Band minimum with Rashba spin–orbit coupling, in a square lattice with plane group p4gm

A spin-½ particle in the infinite plane has H = p² + 0.8 p₁σy − 0.8 p₂σx + V, where p₁ and p₂ are the components of −i∇ along ∇x and across it (on the side of ∇y), and

V = −C₁ + 0.2 C₂
C₁ = cos x cos y
C₂ = sin 3x sin 2y − sin 2x sin 3y

Lengths are in units of a/2π and energies of (2πħ/a)²/2m, for a square of side a. Reciprocal vectors G = (h, j) have integer entries, and |G|² = h² + j². Bound its least energy E₁ over all Bloch vectors.

Bounds are rounded outwards (lower ones down, upper ones up), and squared distances are rounded up. Percentages come from the printed numbers.

Term by term V ≥ −(1×1 + 0.2×2) = −1.4, and subdividing the cell proves V ≥ v = −1.01. First bound E₀, the least energy of p² + V, whose eigenfunction is positive and so fully symmetric.

function | t = p² | mean square
f₁ = 1 | 0 | 1
f₂ = cos x cos y | 2 | 1/4
f₃ = cos 2x + cos 2y | 4 | 1
f₄ = sin 2x sin y − sin x sin 2y | 5 | 1/2
f₅ = cos 2x cos 2y | 8 | 1/4
f₆ = sin 3x sin 2y − sin 2x sin 3y | 13 | 1/2
f₇ = sin 4x sin y − sin x sin 4y | 17 | 1/2
f₈ = sin 4x sin 3y − sin 3x sin 4y | 25 | 1/2

C₁f₁ = f₂
C₂f₁ = f₆
Vf₁ = −f₂ + 0.2 f₆
C₁f₂ = (1/4) f₁ + (1/4) f₃ + (1/4) f₅
C₂f₂ = (1/4) f₄ − (1/4) f₆ + (1/4) f₇ + (1/4) f₈
Vf₂ = −0.25 f₁ − 0.25 f₃ + 0.05 f₄ − 0.25 f₅ − 0.05 f₆ + 0.05 f₇ + 0.05 f₈

Orthogonal to f₁ and f₂, p² + V ≥ t + v ≥ 4 − 1.01 = 2.99. So E = −0.125 is a lower bound if the Schur complement of p² + V − E on f₁ and f₂ is nonnegative. Each other function lowers that by at most the product of its couplings over t + v − E, which leaves [[a, b], [b, c]], with
a = 0.125 − 0.02/12.115 ≥ 0.1233
c = 0.53125 − 0.0625/3.115 − 0.00125/4.115 − 0.015625/7.115 − 0.00125/12.115 − 0.00125/16.115 − 0.00125/24.115 ≥ 0.5084
|b| = |−0.25 + 0.005/12.115| ≤ 0.2496
As a > 0 and ac ≥ b², E₀ ≥ −0.125. From above, f₁ + u f₂ has energy (−0.5 u + 0.5 u²)/(1 + 0.25 u²), and u = 0.47 gives E₀ ≤ −0.118. More functions give −0.1230 ≤ E₀ ≤ −0.1229.

Without V the least energy is min [p² − 0.8 |p|] = −0.16, so E₁ ≥ −1.170. Multiplying the minimizing spinor plane wave by that eigenfunction gives E₁ ≤ E₀ − 0.16 ≤ −0.282. Completing squares, H = (p₁ + 0.4σy)² + (p₂ − 0.4σx)² − 0.32 + V. A gauge field, even a matrix one, can't bring the kinetic energy below that of the spinor's modulus, so this diamagnetic inequality gives E₁ ≥ E₀ − 0.32 ≥ −0.443. Or give a share s of p² to the spin terms and the rest to V, and add the two parts' least energies. These rows include the best of s = 0.1, 0.2, …, 0.9:

s | spin part ≥ | lattice part ≥ | E₁ ≥
0.4 | −0.400 | −0.197 | −0.597
0.6 | −0.267 | −0.275 | −0.542
0.8 | −0.200 | −0.433 | −0.633

V's symmetries, with the spin turned to match, and time reversal leave 1/8 of the zone, a triangle with corners Γ = (0, 0), X = (1/2, 0) and M = (1/2, 1/2). Keep 138 spinor waves, and use H ≥ p² − 0.8 |p| − 1.01 on the rest, with |p| ≥ |G| − max |k|, in a Schur complement at energy 0.5, to get a lower matrix. Cut the domain into cells, and let μ be the lower matrix's least eigenvalue at k, which is at most the lowest band there. For any point c, μ − |k − c|² is concave in k, so its least value at the corners bounds the whole cell. With rounded entries, eight triangles give E₁ ≥ −0.316:

corners | μ there | c | squared distance to c | least difference
Γ, (1/4, 0), (1/4, 1/4) | −0.172, −0.286, −0.300 | (0.25, 0.15) | 0.085, 0.023, 0.010 | −0.310
(1/4, 0), (3/8, 0), (3/8, 1/8) | −0.286, −0.308, −0.307 | (0.38, 0.06) | 0.021, 0.004, 0.005 | −0.312
(1/4, 0), (3/8, 1/8), (1/4, 1/4) | −0.286, −0.307, −0.300 | (0.31, 0.15) | 0.027, 0.005, 0.014 | −0.314
(1/4, 1/4), (3/8, 1/8), (1/2, 1/4) | −0.300, −0.307, −0.287 | (0.35, 0.2) | 0.013, 0.007, 0.025 | −0.314
(1/4, 1/4), (1/2, 1/4), M | −0.300, −0.287, −0.217 | (0.35, 0.25) | 0.010, 0.023, 0.085 | −0.310
(3/8, 0), X, (3/8, 1/8) | −0.308, −0.306, −0.307 | (0.43, 0.06) | 0.007, 0.009, 0.008 | −0.315
(3/8, 1/8), X, (1/2, 1/8) | −0.307, −0.306, −0.302 | (0.44, 0.06) | 0.009, 0.008, 0.008 | −0.316
(3/8, 1/8), (1/2, 1/8), (1/2, 1/4) | −0.307, −0.302, −0.287 | (0.42, 0.13) | 0.003, 0.007, 0.021 | −0.310

Ritz's value at about (0.430, 0), found by the bisection below, gives E₁ ≤ −0.309835. The slack is the distance to the best upper bound, as a share of E₀ − E₁ ≈ 0.187. Now bisect the worst cell repeatedly, each half keeping its parent's bound if that is better. Here the corner values and distances aren't rounded.

method | E₁ ≥ | slack | time
diamagnetic | −0.443 | 71% | –
sharing, s = 0.6 | −0.542 | 124% | –
one triangle | −0.346 | 19% | 12 ms
eight triangles | −0.3141 | 2.3% | 0.1 s
30 triangles | −0.309933 | 0.052% | 0.9 s
120 triangles | −0.309877 | 0.022% | 3.9 s

So −0.309877 ≤ E₁ ≤ −0.309835. At Γ the band is at least −0.172, so the minimum isn't there. The spin terms gain between 1.16 and 1.17 times what they do without V. At other couplings:

spin–orbit terms times | E₀ − E₁ | without V | a near-best k
0.5 | [0.044, 0.045] | 0.040 | (0.20, 0)
1 | [0.186, 0.187] | 0.160 | (0.43, 0)
1.5 | [0.447, 0.448] | 0.360 | (0.31, 0)